The mixture A₆B in a one-dimensional trap, with contact forces

Six bosons A of mass 6 and one particle B of mass 1 move in ℝ, each with p²/2m + ½mx² (ħ = ω = 1). A pair at distance r has V = 0 for AA and V = 0.25δ(r) for AB. E is the ground-state energy.

Bounds, including those on the pairs' levels, are rounded outwards (lower ones down, upper ones up). The gap and its percentage come from the printed numbers.

The total mass is 36 + 1 = 37. Post's identity makes H − 1/2 a sum of pair terms ½wp² + ½kr² + V, with k = mm′/37 and w = (m + m′)²/(37mm′). For gδ(r) the lowest level is η√(wk), where 2Γ(¾ − η/2)/Γ(¼ − η/2) = −γ and γ = g/(w³k)^¼.
pair | number | k | w | √(wk) | γ | η | level ≥
AA | 15 | 36/37 | 4/37 | 0.3243 | 0 | 0.5000 | 0.1621
AB | 6 | 6/37 | 49/222 | 0.18919 | 1.2234 | 0.94715 | 0.1791
So E ≥ 0.5 + 15 × 0.1621 + 6 × 0.1791 = 4.0061.

The internal kinetic energy of A₆ can be reshared, since any normalized mix of pᵢ − P/N, pⱼ − P′/N′ and two species' relative momentum is conjugate to r, with P and P′ their total momenta. A share s from N bosons of total mass M gives like pairs w = 4s/M, and n unlike pairs √w = Σ√(s(N − 1)²/Mn) + √((M + M′)²/37MM′n). A gives 0.97 (was 36/37) to AA and 0.03 (was 1/37) to AB (4 ms to optimize).
pair | w, rounded down | √(wk) | γ | η | level ≥
AA | 0.97 × 1/9 ≥ 0.10777 | 0.3238 | 0 | 0.5000 | 0.1619
AB | [√(0.03 × 25/216) + √(37/216)]² ≥ 0.22354 | 0.1904 | 1.2118 | 0.9445 | 0.1798
Now E ≥ 0.5 + 15 × 0.1619 + 6 × 0.1798 = 4.0073.

From above take exp(−½Σar²), with a = 0.98 for AA and 0.094 for AB. A pair has ⟨r²⟩ = (1/2)R and ⟨δ⟩ = 1/√(πR), where R is its resistance in a network of conductances a. Modes within A have stiffness 6 × 0.98 + 1 × 0.094 = 5.974. Energies are rounded up.
pair | R | (1/4)a(1/m + 1/m′) | (1/4)kR | ⟨V⟩ | all such pairs
AA | 2/5.974 ≈ 0.3348 | 0.08167 | 0.08144 | 0 | 2.44665
AB | (5/6)/5.974 + 1/0.5640 ≈ 1.9125 | 0.02742 | 0.07754 | 0.10200 | 1.24176
With the centre of mass, E ≤ 4.1885.

So 4.0073 ≤ E ≤ 4.1885. The gap 0.1812 is 30% of the trial state's Σ|⟨V⟩| = 0.612, and resharing gained little. Gaussians of the unrounded widths overshoot the reshared levels by totals of 0.0002 for AA and 0.1738 for AB, leaving 0.0072 for the trial state's extra kinetic energy and rounding.

Changing only AB gives:
V for AB | A's share to AB | Post | reshared | upper
−0.25δ(r) | 0.17 | 2.221 | 2.356 | 2.574
0.125δ(r) | 0.022 | 3.810 | 3.810 | 3.866
0.5δ(r) | 0.054 | 4.222 | 4.229 | 4.753